Quantum Max Cut on a graph with 11 vertices and 20 edges

On 11 qubits, hᵢⱼ = (1 − SWAPᵢⱼ)/2 projects on a singlet. Bound the top eigenvalue λ of Σ hᵢⱼ over the 20 edges 1–2, 1–6, 1–9, 2–3, 2–7, 3–4, 3–11, 4–5, 4–9, 5–6, 5–8, 5–11, 6–7, 6–10, 7–8, 7–9, 8–9, 9–10, 9–11, 10–11.

Bounds are rounded outwards (lower ones down, upper ones up). Percentages come from the printed bounds, and the share of λ that the matching achieves is rounded down.

Any state's score bounds λ from below. A maximum cut, {1,3,5,7,9,10} | {2,4,6,8,11}, misses 1–9, 7–9, 9–10, and scores 17/2 as a product state. Singlets on the matching 2–7, 3–11, 4–9, 5–8, 6–10 leave 1/4 on the other edges, and score 5 + 15/4 = 8.75.

From above, a star of d edges has Σh ≤ (d+1)/2, so the positive parts of 2⟨h⟩ − 1 form a fractional matching. Its dual, yᵢ + yⱼ ≥ 1 with y = 1/2 on every vertex, gives λ ≤ (20 + 5.5)/2 = 12.75.

Squares of Hermitian operators are nonnegative, and expand by h² = h and {hᵢⱼ, hᵢₖ} = (hᵢⱼ + hᵢₖ − hⱼₖ)/2. Images are under (1 4)(2 3)(5 6)(7 11)(8 10).
  (10 − 5h₁,₂ − 4h₁,₆ − 6h₁,₉)² = 100 − 50h₁,₂ − 42h₁,₆ − 57h₁,₉ − 10h₂,₆ − 15h₂,₉ − 12h₆,₉, weight 2, 2 images
  (8 − 4h₁,₂ − 3h₂,₃ − 5h₂,₇)² = 64 − 32h₁,₂ − 25.5h₂,₃ − 37.5h₂,₇ − 6h₁,₃ − 10h₁,₇ − 7.5h₃,₇, weight 5, 2 images
  (9 − 3h₁,₆ − 2h₅,₆ − 4h₆,₇ − 5h₆,₁₀)² = 81 − 28.5h₁,₆ − 20h₅,₆ − 36h₆,₇ − 42.5h₆,₁₀ − 3h₁,₅ − 6h₁,₇ − 7.5h₁,₁₀ − 4h₅,₇ − 5h₅,₁₀ − 10h₇,₁₀, weight 6, 2 images
  (4 − 2(h₂,₇ + h₇,₈) − (h₆,₇ + h₇,₉))² = 16 − 8(h₂,₇ + h₇,₈) − 4.5(h₆,₇ + h₇,₉) − (h₂,₆ + h₂,₉ + h₆,₈ + h₈,₉) − 2h₂,₈ − 0.5h₆,₉, weight 9, 2 images
  (10 − 5(h₁,₉ + h₄,₉) − (h₇,₉ + h₉,₁₁) − 2(h₈,₉ + h₉,₁₀))² ≤ 100 − 47.5(h₁,₉ + h₄,₉) − 11.5(h₇,₉ + h₉,₁₁) − 22(h₈,₉ + h₉,₁₀) − (h₇,₈ + h₁₀,₁₁) (non-edges dropped), weight 3
  (3 − 2(h₇,₈ + h₇,₉ + h₈,₉))² = 9 − 6(h₇,₈ + h₇,₉ + h₈,₉), weight 30, 2 images
The weighted sum is ≥ 0, with constant 2×2×100 + 2×5×64 + 2×6×81 + 2×9×16 + 3×100 + 2×30×9 = 3140. Dropping non-edges, each coefficient of −h should reach 256:
  1–2, 3–4: 2×50 + 5×32 = 260
  1–6, 4–5: 2×42 + 6×28.5 = 255, short by 1 each
  1–9, 4–9: 2×57 + 3×47.5 = 256.5
  2–3: 2×5×25.5 = 255, short by 1
  2–7, 3–11: 5×37.5 + 9×8 = 259.5
  5–6: 2×6×20 = 240, short by 16
  5–8, 6–10: 6×42.5 = 255, short by 1 each
  5–11, 6–7: 6×36 + 9×4.5 = 256.5
  7–8, 10–11: 9×8 + 3×1 + 30×6 = 255, short by 1 each
  7–9, 9–11: 9×4.5 + 3×11.5 + 30×6 = 255, short by 1 each
  8–9, 9–10: 9×1 + 3×22 + 30×6 = 255, short by 1 each
Since h ≤ 1, λ ≤ (3140 + 27)/256 < 12.3711.

Diagonalization certifies 11.13400 ≤ λ ≤ 11.13401. Measured from the lower end, the stars are 15% off and these squares 11%. At level k of a hierarchy, a semidefinite program finds the best sum of squares of degree-k polynomials in Paulis or swaps:
  Pauli level 1 (30 moments): λ ≤ 16.6651, 50% off
  swap level 1 (540 moments, 0.1 s): λ ≤ 11.4532, 2.9% off
  Pauli level 2 (540 moments, 0.4 s): λ ≤ 11.3061, 1.5% off
  swap level 1 plus products of two edges (2863 moments, 16 s): λ ≤ 11.13415, 0.0013% off

Uncertified ⟨h⟩ at swap level 1 (in brackets, the top eigenstate), for one edge of each symmetry class: 0.67 (0.63) on 1–2, 0.60 (0.60) on 1–6, 0.58 (0.52) on 1–9, 0.54 (0.52) on 2–3, 0.67 (0.70) on 2–7, 0.47 (0.46) on 5–6, 0.69 (0.67) on 5–8, 0.60 (0.61) on 5–11, 0.59 (0.43) on 7–8, 0.38 (0.40) on 7–9, 0.44 (0.50) on 8–9. The relaxation puts 17.742 on the 55 pairs within {1…11}, where a total spin ≥ 1/2 allows (11 − 1)(11 + 3)/8 = 17.5. That constraint alone gives 11.4001, closing 17% of the gap.

Total spin 11/2 scores 0. For each lower total spin S, the top eigenvalue, and its bound from swap level 1 with ⟨hS²⟩ = S(S+1)⟨h⟩ imposed:
  S = 9/2, irrep [10,1], dimension 11 − 1 = 10: x/2 ≈ 3.776, where x⁴ − 18x³ + 113x² − 291x + 253 = 0; bound 3.777
  S = 7/2, irrep [9,2], dimension 55 − 11 = 44: 6.566; bound 6.736
  S = 5/2, irrep [8,3], dimension 165 − 55 = 110: 8.852; bound 9.117
  S = 3/2, irrep [7,4], dimension 330 − 165 = 165: 10.359; bound 10.666
  S = 1/2, irrep [6,5], dimension 462 − 330 = 132: 11.134; bound 11.396
Only S = 1/2 has a bound reaching λ.

By the printed squares alone, the matching achieves 8.75/12.3711 ≥ 70.7% of λ. With an integral matching the star formula would read (20 + 5)/2 = 12.5, and the squares prove that too.